# Second-order perturbation theory made rigorous with dressed annihilators: 4 electrons in 4 orbitals of [CH₃CH₂···H···NH₂]⁻ with H1 1.32 Å from C2 and 1.24 Å from N

The reacting complex [CH₃CH₂···H···NH₂]⁻, with H1 1.32 Å from C2 and 1.24 Å from N, in a straight line. Bond lengths in Å: N–H11 1.01. We keep 4 electrons in 4 delocalized RHF/6-31G* orbitals, named by their main parts, and freeze the other 24. Filled in the mean field: 1 = σ(N–H11) + σ(H1–N), 2 = σ(N–H11) − σ(H1–N). Empty: 3 = σ*(N–H11), 4 = σ*(C2–H1–N).

H = Σ h_pq E_pq + ½ Σ (pq|rs) (E_pq E_rs − δ_qr E_ps), where E_pq = a†_p↑ a_q↑ + a†_p↓ a_q↓. It is defined by these rounded integrals, in units of 5 millihartree, with h_pq = h_qp and (pq|rs) = (qp|rs) = (rs|pq). Any others are zero.
h11 = −468, h22 = −373, h33 = −243, h44 = −135, h12 = 5, h13 = −58, h14 = −24, h23 = −10, h24 = 46, h34 = 22
(11|11) = 144, (11|22) = 113, (11|33) = 127, (11|44) = 86, (22|22) = 119, (22|33) = 103, (22|44) = 98, (33|33) = 126, (33|44) = 77, (44|44) = 125
(12|12) = 21, (13|13) = 26, (14|14) = 6, (23|23) = 13, (24|24) = 19, (34|34) = 7
(11|12) = 4, (11|13) = 20, (11|14) = 11, (11|23) = −3, (11|24) = −15, (11|34) = −8, (22|12) = −10, (22|13) = 16, (22|14) = 6, (22|23) = 8, (22|24) = −17, (22|34) = −5, (33|12) = 12, (33|13) = 10, (33|14) = 10, (33|23) = −5, (33|24) = −15, (33|34) = −12, (44|12) = −17, (44|13) = 11, (44|14) = −5, (44|23) = 11, (44|24) = 7, (44|34) = 9
(12|13) = −8, (12|23) = −6, (12|34) = −8, (13|14) = 2, (13|23) = 11, (13|24) = −11, (13|34) = 1, (14|23) = −3, (14|24) = −7, (14|34) = −2, (23|24) = −4, (23|34) = 1, (24|34) = 8

Proved bounds are rounded outwards, and the gaps between them come from the printed numbers. Means, estimates and other approximate numbers below are rounded one at a time, so a list of them can miss its exact total in the last digit, and one that shows as zero may just be small.

The aim is to bound the lowest energy E of 4 electrons from below. The plan, which follows Hastings, is to square operators that annihilate the ground state to first order in the repulsion. Write E12 for E_pq with p = 1 and q = 2, n1 = E11, T12 = E12 + E21, a1 = a_1↑ and |A|² = A†A.

## Normal order about the mean field

The mean-field determinant Φ = |2200⟩ has the energy −1009, which is worked out below. Let i and j run over its filled orbitals and a and b over its empty ones, and count holes and excited electrons by x1 = 2 − n1, x2 = 2 − n2, x3 = n3 and x4 = n4. Then
H = −1009 + F + V + V† + W,
where V = ½ Σ (ia|jb) E_ai E_bj excites two electrons:
V = 13 E31² + 2 E31E41 + 11 E31E32 − 11 E31E42 + 3 E41² − 3 E41E32 − 7 E41E42 + 6.5 E32² − 4 E32E42 + 9.5 E42²
W is the rest of the repulsion, written with operators X_pq (p ≤ q) that give zero on Φ: the de-excitations E_ia, the T_ij and T_ab, and δn_p, which is n_p less its value in Φ. It is Σ (pq|rs) X_pq† X_rs, with a factor ½ on each term in which neither X is a de-excitation. That leaves a one-electron operator F. It is the Fock operator, measured from Φ,
119 x1 + 49 x2 + 178 x3 + 208 x4 − T12 − T14 − T24 − 2 T34
less the self-repulsion that W gives to a single hole or excited electron, which is ½ Σ_k (ik|kj) or ½ Σ_c (ac|cb), summed over the orbitals on its own side:
F = 36.5 x1 − 21 x2 + 111.5 x3 + 142 x4 − 4 T12 − T14 − T24 − 0.5 T34

## A trial state

H is small enough to diagonalize numerically, so we use the ground state and its energy to choose a short trial state, allowing up to seven configurations and 26 determinants in all. For an upper bound, mix these configurations, where |↑↓20⟩ means a†_1↑ a†_2↓ a†_3↑ a†_3↓ acting on the vacuum, and so on:
φ1 = |2200⟩
φ2 = |0220⟩
φ3 = |2002⟩
φ4 = |↑↑↓↓⟩ + |↑↓↑↓⟩ − 2|↑↓↓↑⟩ − 2|↓↑↑↓⟩ + |↓↑↓↑⟩ + |↓↓↑↑⟩
φ5 = |↑↓20⟩ − |↓↑20⟩
φ6 = |2020⟩
φ7 = |↑↓02⟩ − |↓↑02⟩
The determinant |2200⟩ has the energy −2·468 − 2·373 + 144 + 119 + 4·113 − 2·21 = −1009. By the Slater–Condon rules, the lower triangle of ⟨φi|H + 1009|φj⟩ is
φ1: 0
φ2: 26, 408
φ3: 19, 0, 404
φ4: 66, 18, 18, 4938
φ5: −22, 16, 0, −30, 726
φ6: 13, 21, 7, −48, 44, 313
φ7: 14, 0, −36, 132, 14, 0, 1000
Take ψ = 500 φ1 − 31 φ2 − 23 φ3 − 6 φ4 + 17 φ5 − 21 φ6 − 7 φ7. Then ⟨ψ|H + 1009|ψ⟩ = −1215905 and ⟨ψ|ψ⟩ = 253039, so E ≤ −1009 − 1215905/253039 ≤ −1013.80.

For comparison, second-order perturbation theory lowers the energy by Σ (ia|jb)(2 (ia|jb) − (ib|ja))/(ε_a + ε_b − ε_i − ε_j). With the diagonal of the Fock matrix as ε, and one term for each set of orbitals, that is 676/594 + 8/624 + 242/524 + 388/554 + 36/654 + 98/584 + 169/454 + 32/484 + 361/514 ≈ 3.68. It is an estimate, and not a bound in either direction.

## Dropping the rest of the repulsion

W gives zero on Φ, so dropping it costs nothing at first order. But it has to be nonnegative, and the factor ½, or the rounding of the integrals, can spoil that. Add a little of some |X|², and pay for that out of F, using |E_ia|² ≤ x_i + x_a, δn_p² ≤ 2 x_p, and T_pq² ≤ 2 x_p + 2 x_q for two filled or two empty orbitals. Where W has some to spare, it can give to F instead, because an integer q has q² ≥ ±q. We tune these amounts numerically for the best bound, together with the weights of the squares in the next section.

Since the δn add up to zero, δn4 can be eliminated, and an exact Cholesky factorization of the coefficients then shows that
W + 2.6 δn1² + 0.2 δn2² + 4.7 δn4² + T12² + 0.8|E13|² + 4.5|E14|² + 4.4|E23|² + 8.1|E24|² + 1.2 T34² ≥ 0.
The terms after W are at most 12.5 x1 + 14.9 x2 + 7.6 x3 + 24.4 x4, which comes out of F.

## Dressing the annihilators

To first order the ground state is (1 − ½ Σ t_iajb E_ai E_bj) Φ, for some amplitudes t. To that order it is annihilated by a_a + θ_a and by a_i† + θ_i, where
θ_a = Σ t_iajb a_i E_bj (summed over i, j, b) and θ_i = −Σ t_iajb a_a† E_bj (summed over a, j, b).
Square each of these with a weight w_p, and add its partner w_p |θ_p†|², and the same for spin down. The squares contain w_p x_p, which comes out of F. Their cross terms add up to exactly V + V† if
t_iajb = (ia|jb)/(w_i + w_a + w_j + w_b).
What remains is the anticommutator w_p (θ†θ + θθ†), in which the partner has cancelled the terms with six fermion operators. To bound it, expand θ = Σ c_m m, where each m is a different product of three operators that create holes or excited electrons. Each m†m + mm† is at most 1. If m and m′ have no factor in common, m† anticommutes with m′. If they share one or two factors, their cross terms are at most ½ |c c′| or |c c′| times the number of holes and excited electrons in the spin orbitals that they don't share.

The constants add up to the second-order formula with w_a in place of ε_a and −w_i in place of ε_i, so the weights should be as large as F allows. Its coefficients of x, after paying for W, are (24, −35.9, 103.9, 117.6). There are as many holes as excited electrons, so a chemical potential can move any amount from one side to the other. Only the sums w_i + w_a matter, and the tightest limit is about w2 + w3 ≤ 68. It can be worth exceeding a limit, but then the leftover one-electron operator goes negative, and that is paid for below. To avoid that, some must also be kept back for the cross terms, and a term b T_pq between two filled or two empty orbitals needs the amounts kept back from them to have a product of about b² or more. We alternate between tuning and adjusting what is kept back for the cross terms, and stop after three adjustments. Tuning the weights numerically, together with the changes to W, gives
w1 = 85, w2 = 24, w3 = 24, w4 = 37
The second-order formula then gives 676/218 + 8/231 + 242/157 + 388/170 + 36/244 + 98/183 + 169/96 + 32/109 + 361/122 ≈ 12.66.
With Σ for the sum over the two spins, and rounding up,
θ1 = −(26/218) a3†E31 − (2/231) a3†E41 − (11/157) a3†E32 + (11/170) a3†E42 − (2/231) a4†E31 − (6/244) a4†E41 + (3/170) a4†E32 + (7/183) a4†E42
85 Σ (θ1†θ1 + θ1θ1†) ≤ 4.78 + 1.76 x1 + 2.52 x2 + 2.75 x3 + 2.94 x4
θ2 = −(11/157) a3†E31 + (3/170) a3†E41 − (13/96) a3†E32 + (4/109) a3†E42 + (11/170) a4†E31 + (7/183) a4†E41 + (4/109) a4†E32 − (19/122) a4†E42
24 Σ (θ2†θ2 + θ2θ2†) ≤ 2.81 + 1.25 x1 + 1.04 x2 + 2.09 x3 + 2.03 x4
θ3 = (26/218) a1E31 + (2/231) a1E41 + (11/157) a1E32 − (11/170) a1E42 + (11/157) a2E31 − (3/170) a2E41 + (13/96) a2E32 − (4/109) a2E42
24 Σ (θ3†θ3 + θ3θ3†) ≤ 2.43 + 2.09 x1 + 2.14 x2 + 0.84 x3 + 0.98 x4
θ4 = (2/231) a1E31 + (6/244) a1E41 − (3/170) a1E32 − (7/183) a1E42 − (11/170) a2E31 − (7/183) a2E41 − (4/109) a2E32 + (19/122) a2E42
37 Σ (θ4†θ4 + θ4θ4†) ≤ 2.66 + 1.62 x1 + 1.54 x2 + 1.13 x3 + 0.9 x4

Subtracting all this leaves the one-electron operator
−67.72 x1 − 67.14 x2 + 73.09 x3 + 73.75 x4 − 4 T12 − T14 − T24 − 0.5 T34
It is zero in Φ. Filling the lowest eigenvectors of its matrix, with their eigenvalues bounded in exact arithmetic, shows that it is never below −0.39. Hence
E ≥ −1009 − 4.78 − 2.81 − 2.43 − 2.66 − 0.39 = −1022.07

The lower bound is at most 8.27 below the upper bound. Evaluating each nonnegative part in ψ shows where that slack lies.

| part | slack |
| --- | --- |
| the squares of the dressed operators | 5.11 |
| their partners | 0.08 |
| the bounds on the anticommutators | 0.38 |
| the dropped W, and the bounds on the terms added to it | 2.13 |
| the leftover one-electron operator | 0.58 |
| rounding of the total and of the rows above | −0.01 |

We also tried keeping parts of |E13|², |E23|² and |E24|² back from W and dressing them too, but tuning showed that little or nothing is worth keeping, so we stay with the simpler proof. For such a try we roughly estimate each de-excitation's gain, and take up to four, in the order of their orbitals, from those whose estimates are over 8% of the largest.

## Result

So −1022.07 ≤ E ≤ −1013.80 is proved for this Hamiltonian. The window is 8.27 wide (about 41 millihartree), against the 4.8 by which the upper bound lies below the mean-field determinant. Diagonalizing in floating point gives E ≈ −1014.08, which isn't part of the proof.

# The same method for 4 electrons in 4 orbitals of [CH₃CH₂···H···NH₂]⁻ with H1 1.49 Å from C2 and 1.13 Å from N

The reacting complex [CH₃CH₂···H···NH₂]⁻, with H1 1.49 Å from C2 and 1.13 Å from N, in a straight line. Bond lengths in Å: N–H11 1.01. We keep 4 electrons in 4 delocalized RHF/6-31G* orbitals, named by their main parts, and freeze the other 24. Filled in the mean field: 1 = σ(N–H11) + σ(H1–N), 2 = σ(N–H11) − σ(H1–N). Empty: 3 = σ*(N–H11), 4 = σ*(C2–H1–N).

H = Σ h_pq E_pq + ½ Σ (pq|rs) (E_pq E_rs − δ_qr E_ps), where E_pq = a†_p↑ a_q↑ + a†_p↓ a_q↓. It is defined by these rounded integrals, in units of 5 millihartree, with h_pq = h_qp and (pq|rs) = (qp|rs) = (rs|pq). Any others are zero.
h11 = −480, h22 = −390, h33 = −248, h44 = −166, h12 = 5, h13 = −56, h14 = −28, h23 = −16, h24 = 41, h34 = 16
(11|11) = 142, (11|22) = 117, (11|33) = 124, (11|44) = 97, (22|22) = 119, (22|33) = 106, (22|44) = 104, (33|33) = 127, (33|44) = 81, (44|44) = 126
(12|12) = 25, (13|13) = 24, (14|14) = 9, (23|23) = 15, (24|24) = 21, (34|34) = 7
(11|12) = 3, (11|13) = 21, (11|14) = 12, (11|23) = 1, (11|24) = −13, (11|34) = −4, (22|12) = −8, (22|13) = 14, (22|14) = 7, (22|23) = 9, (22|24) = −14, (22|34) = −5, (33|12) = 15, (33|13) = 10, (33|14) = 12, (33|23) = −4, (33|24) = −14, (33|34) = −11, (44|12) = −21, (44|13) = 12, (44|14) = −5, (44|23) = 13, (44|24) = 5, (44|34) = 8
(12|13) = −6, (12|14) = 1, (12|23) = −8, (12|24) = −1, (12|34) = −8, (13|14) = 4, (13|23) = 12, (13|24) = −10, (13|34) = 2, (14|23) = −3, (14|24) = −10, (14|34) = −3, (23|24) = −5, (23|34) = 1, (24|34) = 7

The aim is to bound the lowest energy E of 4 electrons from below.

## Normal order about the mean field

The mean-field determinant Φ = |2200⟩ has the energy −1061, which is worked out below. Let i and j run over its filled orbitals and a and b over its empty ones, and count holes and excited electrons by x1 = 2 − n1, x2 = 2 − n2, x3 = n3 and x4 = n4. Then
H = −1061 + F + V + V† + W,
where V = ½ Σ (ia|jb) E_ai E_bj excites two electrons:
V = 12 E31² + 4 E31E41 + 12 E31E32 − 10 E31E42 + 4.5 E41² − 3 E41E32 − 10 E41E42 + 7.5 E32² − 5 E32E42 + 10.5 E42²
W is the rest of the repulsion, written with operators X_pq (p ≤ q) that give zero on Φ: the de-excitations E_ia, the T_ij and T_ab, and δn_p, which is n_p less its value in Φ. That leaves a one-electron operator F. It is the Fock operator, measured from Φ,
129 x1 + 62 x2 + 173 x3 + 206 x4 + T13 − T14 + T23 − T34
less the self-repulsion that W gives to a single hole or excited electron, which is ½ Σ_k (ik|kj) or ½ Σ_c (ac|cb), summed over the orbitals on its own side:
F = 45.5 x1 − 10 x2 + 106 x3 + 139.5 x4 − 2.5 T12 + T13 − T14 + T23 + 0.5 T34

## A trial state

H is small enough to diagonalize numerically, so we use the ground state and its energy to choose a short trial state, allowing up to seven configurations and 26 determinants in all. For an upper bound, mix these configurations, where |↑↓20⟩ means a†_1↑ a†_2↓ a†_3↑ a†_3↓ acting on the vacuum, and so on:
φ1 = |2200⟩
φ2 = |0220⟩
φ3 = |2002⟩
φ4 = |↑↓20⟩ − |↓↑20⟩
φ5 = |2020⟩
φ6 = |↑↑↓↓⟩ + |↑↓↑↓⟩ − 2|↑↓↓↑⟩ − 2|↓↑↑↓⟩ + |↓↑↓↑⟩ + |↓↓↑↑⟩
φ7 = |↑↓02⟩ − |↓↑02⟩
The determinant |2200⟩ has the energy −2·480 − 2·390 + 142 + 119 + 4·117 − 2·25 = −1061. By the Slater–Condon rules, the lower triangle of ⟨φi|H + 1061|φj⟩ is
φ1: 0
φ2: 24, 425
φ3: 21, 0, 407
φ4: −24, 30, 0, 770
φ5: 15, 25, 7, 52, 322
φ6: 60, 12, 12, −48, −48, 5046
φ7: 20, 0, −48, 14, 0, 120, 998
Take ψ = 200 φ1 − 11 φ2 − 10 φ3 + 7 φ4 − 10 φ5 − 2 φ6 − 4 φ7. Then ⟨ψ|H + 1061|ψ⟩ = −205865 and ⟨ψ|ψ⟩ = 40499, so E ≤ −1061 − 205865/40499 ≤ −1066.08.

For comparison, second-order perturbation theory lowers the energy by Σ (ia|jb)(2 (ia|jb) − (ib|ja))/(ε_a + ε_b − ε_i − ε_j). With the diagonal of the Fock matrix as ε, and one term for each set of orbitals, that is 576/604 + 32/637 + 288/537 + 316/570 + 81/670 + 200/603 + 225/470 + 50/503 + 441/536 ≈ 3.95.

## Dropping the rest of the repulsion

W gives zero on Φ, so dropping it costs nothing at first order. But it has to be nonnegative, and the factor ½, or the rounding of the integrals, can spoil that. Add a little of some |X|², and pay for that out of F, using |E_ia|² ≤ x_i + x_a, δn_p² ≤ 2 x_p, and T_pq² ≤ 2 x_p + 2 x_q for two filled or two empty orbitals. Where W has some to spare, it can give to F instead, because an integer q has q² ≥ ±q.

Since the δn add up to zero, δn4 can be eliminated, and an exact Cholesky factorization of the coefficients then shows that
W + 2.3 δn1² + 1.4 δn2² + 8 δn4² + 0.8|E13|² + 2.3|E14|² + 2.7|E23|² + 0.9|E24|² + 1.2 T34² ≥ 0.
The terms after W are at most 7.7 x1 + 6.4 x2 + 5.9 x3 + 21.6 x4, which comes out of F.

## Dressing the annihilators

The constants add up to the second-order formula with w_a in place of ε_a and −w_i in place of ε_i, so the weights should be as large as F allows. Its coefficients of x, after paying for W, are (37.8, −16.4, 100.1, 117.9). Only the sums w_i + w_a matter, and the tightest limit is about w2 + w3 ≤ 83.7. It can be worth exceeding a limit, but then the leftover one-electron operator goes negative, and that is paid for below. Tuning the weights numerically, together with the changes to W, gives
w1 = 81, w2 = 32, w3 = 32, w4 = 51
The second-order formula then gives 576/226 + 32/245 + 288/177 + 316/196 + 81/264 + 200/215 + 225/128 + 50/147 + 441/166 ≈ 11.91.
With Σ for the sum over the two spins, and rounding up,
θ1 = −(24/226) a3†E31 − (4/245) a3†E41 − (12/177) a3†E32 + (10/196) a3†E42 − (4/245) a4†E31 − (9/264) a4†E41 + (3/196) a4†E32 + (10/215) a4†E42
81 Σ (θ1†θ1 + θ1θ1†) ≤ 3.87 + 1.58 x1 + 2.11 x2 + 2.61 x3 + 2.71 x4
θ2 = −(12/177) a3†E31 + (3/196) a3†E41 − (15/128) a3†E32 + (5/147) a3†E42 + (10/196) a4†E31 + (10/215) a4†E41 + (5/147) a4†E32 − (21/166) a4†E42
32 Σ (θ2†θ2 + θ2θ2†) ≤ 2.75 + 1.29 x1 + 1.08 x2 + 2.1 x3 + 2.06 x4
θ3 = (24/226) a1E31 + (4/245) a1E41 + (12/177) a1E32 − (10/196) a1E42 + (12/177) a2E31 − (3/196) a2E41 + (15/128) a2E32 − (5/147) a2E42
32 Σ (θ3†θ3 + θ3θ3†) ≤ 2.55 + 2.27 x1 + 2.31 x2 + 0.88 x3 + 1.02 x4
θ4 = (4/245) a1E31 + (9/264) a1E41 − (3/196) a1E32 − (10/215) a1E42 − (10/196) a2E31 − (10/215) a2E41 − (5/147) a2E32 + (21/166) a2E42
51 Σ (θ4†θ4 + θ4θ4†) ≤ 2.76 + 2.1 x1 + 2.03 x2 + 1.24 x3 + 1.03 x4

Subtracting all this leaves the one-electron operator
−50.44 x1 − 55.93 x2 + 61.27 x3 + 60.08 x4 − 2.5 T12 + T13 − T14 + T23 + 0.5 T34
It is zero in Φ. Filling the lowest eigenvectors of its matrix, with their eigenvalues bounded in exact arithmetic, shows that it is never below −0.66. Hence
E ≥ −1061 − 3.87 − 2.75 − 2.55 − 2.76 − 0.66 = −1073.59

The lower bound is at most 7.51 below the upper bound.

| part | slack |
| --- | --- |
| the squares of the dressed operators | 4.25 |
| their partners | 0.07 |
| the bounds on the anticommutators | 0.39 |
| the dropped W, and the bounds on the terms added to it | 1.93 |
| the leftover one-electron operator | 0.86 |
| rounding of the total and of the rows above | 0.01 |

We also tried keeping parts of |E13|², |E23|² and |E24|² back from W and dressing them too, but tuning showed that little or nothing is worth keeping, so we stay with the simpler proof.

## Result

So −1073.59 ≤ E ≤ −1066.08 is proved for this Hamiltonian. The window is 7.51 wide (about 38 millihartree), against the 5.08 by which the upper bound lies below the mean-field determinant. Diagonalizing in floating point gives E ≈ −1066.52, which isn't part of the proof.

# The same method for two N–H σ bonds of [CH₃CH₂···H···NH₂]⁻ with H1 2.38 Å from C2 and 1.02 Å from N

The reacting complex [CH₃CH₂···H···NH₂]⁻, with H1 2.38 Å from C2 and 1.02 Å from N, in a straight line. Bond lengths in Å: N–H11 1.01. We keep 4 electrons in 4 delocalized RHF/6-31G* orbitals, named by their main parts, and freeze the other 24. Filled in the mean field: 1 = σ(N–H11) + σ(H1–N), 2 = σ(N–H11) − σ(H1–N). Empty: 3 = σ*(N–H11) − σ*(H1–N), 4 = σ*(N–H11) + σ*(H1–N).

H = Σ h_pq E_pq + ½ Σ (pq|rs) (E_pq E_rs − δ_qr E_ps), where E_pq = a†_p↑ a_q↑ + a†_p↓ a_q↓. It is defined by these rounded integrals, in units of 5 millihartree, with h_pq = h_qp and (pq|rs) = (qp|rs) = (rs|pq). Any others are zero.
h11 = −502, h22 = −416, h33 = −258, h44 = −229, h12 = 3, h13 = −60, h14 = 19, h23 = −14, h24 = −39, h34 = −10
(11|11) = 141, (11|22) = 120, (11|33) = 120, (11|44) = 111, (22|22) = 119, (22|33) = 107, (22|44) = 111, (33|33) = 117, (33|44) = 95, (44|44) = 120
(12|12) = 28, (13|13) = 24, (14|14) = 11, (23|23) = 15, (24|24) = 24, (34|34) = 15
(11|13) = 24, (11|14) = −8, (11|23) = 3, (11|24) = 11, (11|34) = 2, (22|12) = −3, (22|13) = 13, (22|14) = −5, (22|23) = 6, (22|24) = 14, (22|34) = 4, (33|12) = 12, (33|13) = 13, (33|14) = −9, (33|23) = −4, (33|24) = 9, (33|34) = 12, (44|12) = −16, (44|13) = 12, (44|14) = 3, (44|23) = 13, (44|24) = 7, (44|34) = −8
(12|13) = −3, (12|14) = −4, (12|23) = −9, (12|24) = 2, (12|34) = 16, (13|14) = −3, (13|23) = 9, (13|24) = 15, (13|34) = −2, (14|23) = 7, (14|24) = −9, (14|34) = −6, (23|24) = 4, (23|34) = −7, (24|34) = 7

The aim is to bound the lowest energy E of 4 electrons from below.

## Normal order about the mean field

The mean-field determinant Φ = |2200⟩ has the energy −1152, which is worked out below. Let i and j run over its filled orbitals and a and b over its empty ones, and count holes and excited electrons by x1 = 2 − n1, x2 = 2 − n2, x3 = n3 and x4 = n4. Then
H = −1152 + F + V + V† + W,
where V = ½ Σ (ia|jb) E_ai E_bj excites two electrons:
V = 12 E31² − 3 E31E41 + 9 E31E32 + 15 E31E42 + 5.5 E41² + 7 E41E32 − 9 E41E42 + 7.5 E32² + 4 E32E42 + 12 E42²
W is the rest of the repulsion, written with operators X_pq (p ≤ q) that give zero on Φ: the de-excitations E_ia, the T_ij and T_ab, and δn_p, which is n_p less its value in Φ. That leaves a one-electron operator F. It is the Fock operator, measured from Φ,
149 x1 + 85 x2 + 157 x3 + 180 x4 − T13 − T14 + T23 + T24 + T34
less the self-repulsion that W gives to a single hole or excited electron, which is ½ Σ_k (ik|kj) or ½ Σ_c (ac|cb), summed over the orbitals on its own side:
F = 64.5 x1 + 11.5 x2 + 91 x3 + 112.5 x4 − 1.5 T12 − T13 − T14 + T23 + T24 − T34

## A trial state

H is small enough to diagonalize numerically, so we use the ground state and its energy to choose a short trial state, allowing up to seven configurations and 26 determinants in all. For an upper bound, mix these configurations, where |↑↓20⟩ means a†_1↑ a†_2↓ a†_3↑ a†_3↓ acting on the vacuum, and so on:
φ1 = |2200⟩
φ2 = |↑↑↓↓⟩ + |↑↓↑↓⟩ − 2|↑↓↓↑⟩ − 2|↓↑↑↓⟩ + |↓↑↓↑⟩ + |↓↓↑↑⟩
φ3 = |2002⟩
φ4 = |0220⟩
φ5 = |2020⟩
φ6 = |↑↓20⟩ − |↓↑20⟩
φ7 = |↑↓02⟩ − |↓↑02⟩
The determinant |2200⟩ has the energy −2·502 − 2·416 + 141 + 119 + 4·120 − 2·28 = −1152. By the Slater–Condon rules, the lower triangle of ⟨φi|H + 1152|φj⟩ is
φ1: 0
φ2: −90, 5166
φ3: 24, 6, 373
φ4: 24, 6, 0, 438
φ5: 15, 96, 15, 28, 322
φ6: −18, 66, 0, 30, 36, 796
φ7: 18, −96, −40, 0, 0, 30, 906
Take ψ = 500 φ1 + 9 φ2 − 32 φ3 − 27 φ4 − 23 φ5 + 13 φ6 − 11 φ7. Then ⟨ψ|H + 1152|ψ⟩ = −1502948 and ⟨ψ|ψ⟩ = 253834, so E ≤ −1152 − 1502948/253834 ≤ −1157.92.

For comparison, second-order perturbation theory lowers the energy by Σ (ia|jb)(2 (ia|jb) − (ib|ja))/(ε_a + ε_b − ε_i − ε_j). With the diagonal of the Fock matrix as ε, and one term for each set of orbitals, that is 576/612 + 18/635 + 162/548 + 676/571 + 121/658 + 162/594 + 225/484 + 32/507 + 576/530 ≈ 4.52.

## Dropping the rest of the repulsion

W gives zero on Φ, so dropping it costs nothing at first order. But it has to be nonnegative, and the factor ½, or the rounding of the integrals, can spoil that. Add a little of some |X|², and pay for that out of F, using |E_ia|² ≤ x_i + x_a, δn_p² ≤ 2 x_p, and T_pq² ≤ 2 x_p + 2 x_q for two filled or two empty orbitals. Where W has some to spare, it can give to F instead, because an integer q has q² ≥ ±q.

Since the δn add up to zero, δn4 can be eliminated, and an exact Cholesky factorization of the coefficients then shows that
W + 3.3 δn1² + 2.1 δn3² + 2.1 δn4² + 8.4|E13|² + 0.6|E14|² + 2.3|E24|² − 1.8(δn2 + δn3)² ≥ 0.
Use (δn2 + δn3)² ≥ x2 − x3. The terms after W are at most 15.6 x1 + 0.5 x2 + 14.4 x3 + 7.1 x4, which comes out of F.

## Dressing the annihilators

The constants add up to the second-order formula with w_a in place of ε_a and −w_i in place of ε_i, so the weights should be as large as F allows. Its coefficients of x, after paying for W, are (48.9, 11, 76.6, 105.4). Only the sums w_i + w_a matter, and the tightest limit is about w2 + w3 ≤ 87.6. It can be worth exceeding a limit, but then the leftover one-electron operator goes negative, and that is paid for below. Tuning the weights numerically, together with the changes to W, gives
w1 = 67, w2 = 31, w3 = 31, w4 = 58
The second-order formula then gives 576/196 + 18/223 + 162/160 + 676/187 + 121/250 + 162/214 + 225/124 + 32/151 + 576/178 ≈ 14.15.
With Σ for the sum over the two spins, and rounding up,
θ1 = −(24/196) a3†E31 + (3/223) a3†E41 − (9/160) a3†E32 − (15/187) a3†E42 + (3/223) a4†E31 − (11/250) a4†E41 − (7/187) a4†E32 + (9/214) a4†E42
67 Σ (θ1†θ1 + θ1θ1†) ≤ 4.28 + 1.72 x1 + 2.34 x2 + 3.08 x3 + 3.21 x4
θ2 = −(9/160) a3†E31 − (7/187) a3†E41 − (15/124) a3†E32 − (4/151) a3†E42 − (15/187) a4†E31 + (9/214) a4†E41 − (4/151) a4†E32 − (24/178) a4†E42
31 Σ (θ2†θ2 + θ2θ2†) ≤ 3.03 + 1.53 x1 + 1.24 x2 + 2.4 x3 + 2.34 x4
θ3 = (24/196) a1E31 − (3/223) a1E41 + (9/160) a1E32 + (15/187) a1E42 + (9/160) a2E31 + (7/187) a2E41 + (15/124) a2E32 + (4/151) a2E42
31 Σ (θ3†θ3 + θ3θ3†) ≤ 2.89 + 2.49 x1 + 2.54 x2 + 1.11 x3 + 1.32 x4
θ4 = −(3/223) a1E31 + (11/250) a1E41 + (7/187) a1E32 − (9/214) a1E42 + (15/187) a2E31 − (9/214) a2E41 + (4/151) a2E32 + (24/178) a2E42
58 Σ (θ4†θ4 + θ4θ4†) ≤ 3.97 + 3.07 x1 + 2.97 x2 + 1.96 x3 + 1.57 x4

Subtracting all this leaves the one-electron operator
−26.91 x1 − 29.09 x2 + 37.05 x3 + 38.96 x4 − 1.5 T12 − T13 − T14 + T23 + T24 − T34
It is zero in Φ. Filling the lowest eigenvectors of its matrix, with their eigenvalues bounded in exact arithmetic, shows that it is never below −1.03. Hence
E ≥ −1152 − 4.28 − 3.03 − 2.89 − 3.97 − 1.03 = −1167.2

The lower bound is at most 9.28 below the upper bound.

| part | slack |
| --- | --- |
| the squares of the dressed operators | 4.87 |
| their partners | 0.10 |
| the bounds on the anticommutators | 0.57 |
| the dropped W, and the bounds on the terms added to it | 2.41 |
| the leftover one-electron operator | 1.33 |

We also tried keeping parts of |E13|², |E23|² and |E24|² back from W and dressing them too, but tuning showed that little or nothing is worth keeping, so we stay with the simpler proof.

## Result

So −1167.20 ≤ E ≤ −1157.92 is proved for this Hamiltonian. The window is 9.28 wide (about 46 millihartree), against the 5.92 by which the upper bound lies below the mean-field determinant. Diagonalizing in floating point gives E ≈ −1158.41, which isn't part of the proof.